Two-photon Rabi model with a Kerr term: fourth level of a sector

A doublet (σz = ±1, σ₊ = σ₋† = |↑⟩⟨↓|) couples to an untruncated oscillator a. In units of a's quantum,
H = a†a + 1.5σz + 0.05a†²a² + 0.25(a² + a†²)(σ₊ + σ₋).
Enclose the fourth-lowest eigenvalue E among the states that H connects to |1,↑⟩ (one quantum).

Bounds are rounded outwards (lower ones down, upper ones up). Gaps come from the printed numbers.

a²σ₋ annihilates |1,↑⟩, and a†²σ₋ and a†²σ₊ alternately generate |1,↑⟩, |3,↓⟩, |5,↑⟩, |7,↓⟩, |9,↑⟩, …. In this chain d(n) = ⟨n|H|n⟩ and β(n) = ⟨n−1|H|n⟩², counting sites from 0.
|4j+1,↑⟩: d(2j) = (4j+1) + 1.5 + 0.05(4j+1)(4j) = 0.8j² + 4.2j + 2.5, β(2j) = 0.0625(4j+1)(4j).
|4j+3,↓⟩: d(2j+1) = (4j+3) − 1.5 + 0.05(4j+3)(4j+2) = 0.8j² + 5j + 1.8, β(2j+1) = 0.0625(4j+3)(4j+2).
Thus d = 2.5, 1.8, 7.5, 7.6, 14.1, 15, 22.3, 24, … and β = 0, 0.375, 1.25, 2.625, 4.5, 6.875, 9.75, 13.125, ….

For any weight q > 0, a link can lower the energy by at most qψ(n)² + (β/q)ψ(n−1)², by a completed square. So H ≥ diag R, with R(n) = d(n) − q(n) − β(n+1)/q(n+1) and q(0) = 0. For the tail, q(2j) = 0.25(4j+1) and q(2j+1) = 0.25(4j+3) give, for n ≥ 1,
R(2j) = 0.8j² + 4.2j + 2.5 − 0.25(4j+1) − 0.25(4j+2) = 0.8j² + 2.2j + 1.75,
R(2j+1) = 0.8j² + 5j + 1.8 − 0.25(4j+3) − 0.25(4j+4) = 0.8j² + 3j + 0.05.
Beyond site 8, R(n) ≥ R(9) = 24.85 ≥ x = 8.807, so there the pivots of H − x, eliminated inwards by p(n) = d(n) − x − β(n+1)/p(n+1), are at least q(n). From q(9) = 4.75, rounding down:
p(8): 23.293 − 21.375/4.75 → 18.793
p(7): 15.193 − 17/18.793 → 14.288
p(6): 13.493 − 13.125/14.288 → 12.574
p(5): 6.193 − 9.75/12.574 → 5.417
p(4): 5.293 − 6.875/5.417 → 4.023
p(3): −1.207 − 4.5/4.023 → −2.326
p(2): −1.307 + 2.625/2.326 → −0.179
p(1): −7.007 + 1.25/0.179 → −0.024
p(0): −6.307 + 0.375/0.024 → 9.318
With three negative pivots, Sylvester's law of inertia allows at most three levels below x, so E ≥ 8.807.

Cutting the chain after site 8 can only raise each level (Ritz). At x = 8.809, rounding up:
p(8): 23.291 → 23.291
p(7): 15.191 − 17/23.291 → 14.462
p(6): 13.491 − 13.125/14.462 → 12.584
p(5): 6.191 − 9.75/12.584 → 5.417
p(4): 5.291 − 6.875/5.417 → 4.022
p(3): −1.209 − 4.5/4.022 → −2.327
p(2): −1.309 + 2.625/2.327 → −0.18
p(1): −7.009 + 1.25/0.18 → −0.064
p(0): −6.309 + 0.375/0.064 → −0.449
Four are negative, so E < 8.809.

Likewise, with more digits and enough sites to converge, for levels 1 to 5:
level | uncoupled | lower | upper
1 | 1.8 | 1.2771 | 1.2772
2 | 2.5 | 2.7898 | 2.7899
3 | 7.5 | 5.7441 | 5.7442
4 | 7.6 | 8.8080 | 8.8081
5 | 14.1 | 11.9174 | 11.9175
Levels 1 and 2 stay at least 1.51 apart.

Levels 3 to 5 have the mean spacing D ≈ 3.09. Each row is a separate certificate, whose pivots keep more digits than the worked ones.
last site kept | lower (pivots) | upper (chain cut there) | gap/D | time
3 | 8.57 | 9.26 | 0.22 | 4 ms
4 | 8.68 | 8.90 | 0.071 | 3 ms
5 | 8.729 | 8.821 | 0.030 | 4 ms
7 | 8.80777 | 8.80815 | 1.2e-4 | 4 ms
8 | 8.808077 | 8.808091 | 4.5e-6 | 4 ms
10 | 8.808088266 | 8.808088279 | 4.2e-9 | 5 ms

The uncertified eigenvector's largest weights are 59.5% on |5,↑⟩, 28.9% on |7,↓⟩ and 8.0% on |9,↑⟩, with ⟨a†a⟩ ≈ 5.99 and ⟨σz⟩ ≈ 0.354.